Order of two Bloch levels at Γ in a simple cubic lattice with space group Pn3̄m

A particle in the infinite continuum has H = −∇² + V, with

V = −0.4 C₁ − 0.4 C₂ − 0.4 C₃
C₁ = cos(x + y) − cos(x − y) + cyclic
C₂ = cos 2x + cos 2y + cos 2z
C₃ = sin 2x sin 2y cos z + cyclic

Lengths are in units of a/2π and energies of (2πħ/a)²/2m, for a cube of side a. Reciprocal vectors G = (h, j, l) have integer entries, and |G|² = h² + j² + l².

At Bloch vector k = (0, 0, 0), sector A is even under (x, y, z) → (y, x, z) and (x + π, y + π, −z), and odd under (x + π, −y, z + π). Sector B is even under (y, x, z) and (x, −z + π, −y + π), and odd under (−x, y + π, z + π). Bound their lowest levels, E_A and E_B, and Δ = E_B − E_A. “+ cyclic” adds the two images, under x → y → z → x, of all the terms before it in its sum.

Bounds are rounded outwards (lower ones down, upper ones up), and each term in a sum's upper bound is rounded up. Percentages, and bounds on Δ for this V, come from the printed numbers.

Term by term V ≥ −(0.4×6 + 0.4×3 + 0.4×3) = −4.8, and subdividing the cell proves V ≥ v = −1.31.

Sector A has symmetrized waves of kinetic energy 1, 2, 3, …, of which nine are needed.

function | kinetic energy t | mean square
f₁ = cos z | 1 | 1/2
f₂ = sin x sin y cos z | 3 | 1/8
f₃ = cos 2x cos z + cos 2y cos z | 5 | 1/2
f₄ = sin x sin 2z + sin y sin 2z | 5 | 1/2
f₅ = sin 2x cos y sin z + cos x sin 2y sin z | 6 | 1/4
f₆ = sin 2x sin 2y | 8 | 1/4
f₇ = cos 3z | 9 | 1/2
f₈ = sin 2x sin 2y cos 2z | 12 | 1/8
f₉ = sin 2x cos y sin 3z + cos x sin 2y sin 3z | 14 | 1/4

C₁f₁ = −2 f₂ − f₄
C₂f₁ = (1/2) f₁ + f₃ + (1/2) f₇
C₃f₁ = (1/2) f₅ + (1/2) f₆ + (1/2) f₈ + (1/2) f₉
Vf₁ = −0.2 f₁ + 0.8 f₂ − 0.4 f₃ + 0.4 f₄ − 0.2 f₅ − 0.2 f₆ − 0.2 f₇ − 0.2 f₈ − 0.2 f₉

So f₁ has energy θ = 1 − 0.2 = 0.8, and squared couplings (after normalization) w₂ = 0.8²/4 = 0.16, w₃ = 0.4² = 0.16, w₄ = 0.4² = 0.16, w₅ = 0.2²/2 = 0.02, w₆ = 0.2²/2 = 0.02, w₇ = 0.2² = 0.04, w₈ = 0.2²/4 = 0.01 and w₉ = 0.2²/2 = 0.02. Orthogonal to f₁, H ≥ t + v ≥ 2 − 1.31 = 0.69. By the Schur complement, any E below 0.69 with Σ w/(t + v − E) ≤ θ − E is a lower bound. At E = 0.54 the sum is 0.16/1.15 + 0.32/3.15 + 0.02/4.15 + 0.02/6.15 + 0.04/7.15 + 0.01/10.15 + 0.02/12.15 ≤ 0.140 + 0.102 + 0.005 + 0.004 + 0.006 + 0.001 + 0.002 = 0.260, and θ − E = 0.26, so E_A ≥ 0.54. Temple's inequality gives nothing from f₁, since 0.69, the bound on the sector's second level, doesn't exceed θ. V averages 0.2 in f₂, so f₁ + u f₂ has energy (0.8 + 0.4 u + 0.8 u²)/(1 + 0.25 u²), and u = −0.32 gives E_A ≤ 0.74.

Sector B starts at t = 1, 3, 5, …, of which seven are needed.

function | t | mean square
g₁ = sin x + sin y + sin z | 1 | 3/2
g₂ = sin x sin y sin z | 3 | 1/8
g₃ = cos 2x sin y + cos 2x sin z + cyclic | 5 | 3/2
g₄ = sin 2x cos y cos z + cyclic | 6 | 3/8
g₅ = sin 3x + sin 3y + sin 3z | 9 | 3/2
g₆ = sin 2x sin 2y sin 2z | 12 | 1/8
g₇ = cos 3x sin 2y cos z + cos 3x cos y sin 2z + cyclic | 14 | 3/4

C₁g₁ = −2 g₁ − 6 g₂ + g₃
C₂g₁ = −(1/2) g₁ + g₃ + (1/2) g₅
C₃g₁ = g₄ + (3/2) g₆ − (1/2) g₇
Vg₁ = g₁ + 2.4 g₂ − 0.8 g₃ − 0.4 g₄ − 0.2 g₅ − 0.6 g₆ + 0.2 g₇

Here θ = 1 + 1 = 2, and w₂ = 2.4²/12 = 0.48, w₃ = 0.8² = 0.64, w₄ = 0.4²/4 = 0.04, w₅ = 0.2² = 0.04, w₆ = 0.6²/12 = 0.03 and w₇ = 0.2²/2 = 0.02. E must stay below 3 − 1.31 = 1.69. At E = 1.02 the sum is 0.48/0.67 + 0.64/2.67 + 0.04/3.67 + 0.04/6.67 + 0.03/9.67 + 0.02/11.67 ≤ 0.717 + 0.240 + 0.011 + 0.006 + 0.004 + 0.002 = 0.980, and θ − E = 0.98, so E_B ≥ 1.02. Temple fails, as 1.69 ≤ θ. V averages 0.6 in g₂, so g₁ + u g₂ has energy (2 + 0.4 u + 0.3 u²)/(1 + (1/12) u²), and u = −1.3 gives E_B ≤ 1.75.

So far 0.28 ≤ Δ ≤ 1.21, which already puts A lower. Now let P project on a sector's n functions of least kinetic energy, listed above or not. Ritz's upper bound ignores the rest. Schur's lower bound keeps the couplings to them, but lowers V to −1.31 among them. Aronszajn's lowers W = V + 1.31 ≥ 0 to WP(PWP)⁻¹PW, and also bounds the second level, which Temple's inequality needs.

sector | n | Ritz (upper) | Schur | Aronszajn | Temple | (upper − best lower)/splitting | time
A | 1 | 0.80 | 0.54 | 0.58 | no bound | 22% | 4 ms
A | 3 | 0.735 | 0.641 | 0.653 | 0.305 | 8.4% | 4 ms
A | 7 | 0.683 | 0.670 | 0.670 | 0.565 | 1.3% | 5 ms
A | 17 | 0.6736 | 0.6718 | 0.6718 | 0.6490 | 0.18% | 6 ms
A | 40 | 0.6719766 | 0.6719705 | 0.6719706 | 0.6717933 | 0.00061% | 9 ms
B | 1 | 2.00 | 1.02 | 1.19 | −2.00 | 83% | 4 ms
B | 3 | 1.673 | 1.644 | 1.645 | 1.583 | 2.9% | 4 ms
B | 7 | 1.6549 | 1.6512 | 1.6513 | 1.6357 | 0.37% | 5 ms
B | 16 | 1.651771 | 1.651739 | 1.651740 | 1.651404 | 0.0032% | 5 ms
B | 36 | 1.65174169 | 1.65174166 | 1.65174166 | 1.65174113 | 3.1×10⁻⁶% | 7 ms

Hence 0.97976506 ≤ Δ ≤ 0.97977109, and A is lower. Among all the levels at this k (uncertified), E_A is shared by bands 2 to 4 and E_B is band 13.

First-order perturbation theory gives Δ = 1.2. Second order gives 0.8 − 0.16/2 − 0.32/4 − 0.02/5 − 0.02/7 − 0.04/8 − 0.01/11 − 0.02/13 ≈ 0.626 for A, which is provably too low, by about 4.7% of |Δ|. For B it gives 2 − 0.48/2 − 0.64/4 − 0.04/5 − 0.04/8 − 0.03/11 − 0.02/13 ≈ 1.583, which is provably too low, by about 7.0% of |Δ|.

With λV in place of V, the two unrounded second-order sums predict Δ ≈ 1.2 λ − 0.24296 λ².

λ | predicted | certified Δ
−1 | −1.44 | [−1.36, −1.35]
0.25 | 0.285 | [0.284, 0.285]
0.5 | 0.539 | [0.540, 0.541]
1 | 0.957 | [0.979, 0.980]
2 | 1.43 | [1.70, 1.71]
4 | 0.913 | [2.98, 2.99]